Stretching zero-point energy of BO₂⁻

Consider the 2 bonds of BO₂⁻, leaving out all other motion: 1 and 2 are B–O (1.263 Å, a = 2.09 Å⁻¹). With Δrᵢ a bond's extension and aᵢ its Morse parameter, let xᵢ = aᵢΔrᵢ ∈ ℝ, pᵢ = −i∂/∂xᵢ and yᵢ = 1 − exp(−xᵢ). Wilson's kinetic matrix and B3LYP/def2-TZVPPD force constants, rounded and without couplings under 0.4%, give symmetric matrices g and f. In cm⁻¹, H = p·gp + y·fy, with

p·gp = 11.29(p₁² + p₂²) − 13.38p₁p₂,
y·fy = 59470(y₁² + y₂²) + 12300y₁y₂.

Bound its lowest eigenvalue E. All claims are about this model, not about experiment.

Bounds, including any figure marked "at least" or "at most", are rounded outwards (lower ones down, upper ones up); within lower bounds, ε and d·η/2 are rounded up, and the bonds' energies down, while the full N is shrunk slightly. The percentages below come from the printed numbers.

Uncoupled, each bond would be a Morse oscillator with energy √(gᵢᵢfᵢᵢ) − gᵢᵢ/4, in all 2·816.577 = 1633.154. Since |2gᵢⱼpᵢpⱼ| ≤ ε(gᵢᵢpᵢ² + gⱼⱼpⱼ²) for ε = |gᵢⱼ|/√(gᵢᵢgⱼⱼ), and likewise for f, paying for the cross terms leaves the shares (0.407, 0.407) of the gᵢᵢ and (0.896, 0.896) of the fᵢᵢ. So E ≥ 2·493.67 = 987.34, and with one quantum in bond 1 the next level is at least 1967.79.

Completing a square with any vector field F(x) gives p·gp ≥ div F − F·g⁻¹F. Take F = N(y − η) for a matrix N with diagonal d, so that div F = Σdᵢ(1 − yᵢ), and put η = f⁻¹d/2. What remains is a quadratic form, and

E ≥ tr N − d·η/2 whenever f − Nᵀg⁻¹N ⪰ 0.

For N = diag(549.4, 549.4) that matrix has the pivots 18300, 5.06, and E ≥ 1098.8 − 2.30. The choice N = √(gf) makes the matrix vanish. Its trace is half the sum of the harmonic frequencies 1098.8, 1958.3, which before their rounding is at least 1528.53. It has d = (764.27, 764.27) and η = (0.00582, 0.00582), whose unrounded values give d·η/2 ≤ 4.46. A rounded version that passes the test exactly is N = [764.26, −214.86; −214.86, 764.26], which gives 1524.06.

From above, take the product of exp(−bᵢ(1 − mᵢ)xᵢ + bᵢyᵢ), with b = (72.58, 72.58) and means ⟨y⟩ = m = (0.00624, 0.00624). Its energy is 814.31 (kinetic) + 814.26 (variances) + 5.11 (m·fm). Ritz's method multiplies it by polynomials in y. Each distance below is to the best opposite bound, 1524.19 or 1524.42, relative to the anharmonic correction 4.46.

method | bound | distance | time
N diagonal | ≥ 1096.50 | 9590% | 20 ms
N full (4 entries) | ≥ 1524.07 | 7.8% | 1 ms
degree 0 (1 function) | ≤ 1633.7 | 2460% | 10 ms
degree 2 (6 functions) | ≤ 1533.1 | 200% | 10 ms
degree 4 (15 functions) | ≤ 1525.3 | 25% | 10 ms
degree 6 (28 functions) | ≤ 1524.50 | 7.0% | 10 ms
degree 8 (45 functions) | ≤ 1524.42 | 5.2% | 10 ms

Temple's inequality, with the variance 96.71 at degree 8 and the next level's bound 1967.79, gives E ≥ 1524.19. That beats the full N. So 1524.19 ≤ E ≤ 1524.42 for BO₂⁻, and the uncoupled value is too high by at least 100.

Relative to the diagonal, bonds 1 and 2 are coupled by −0.593 in g and 0.103 in f, and their y's have correlation −0.372 in the Ritz state. Ignoring it costs at most 430 from below (N diagonal) and at most 110 from above (a product).

Gaps and ratios use the printed bounds unless stated. Intermediate decimals and uncertified values are each rounded from full precision. The final lower bound is from Temple's inequality. The rounded N that is printed proves less.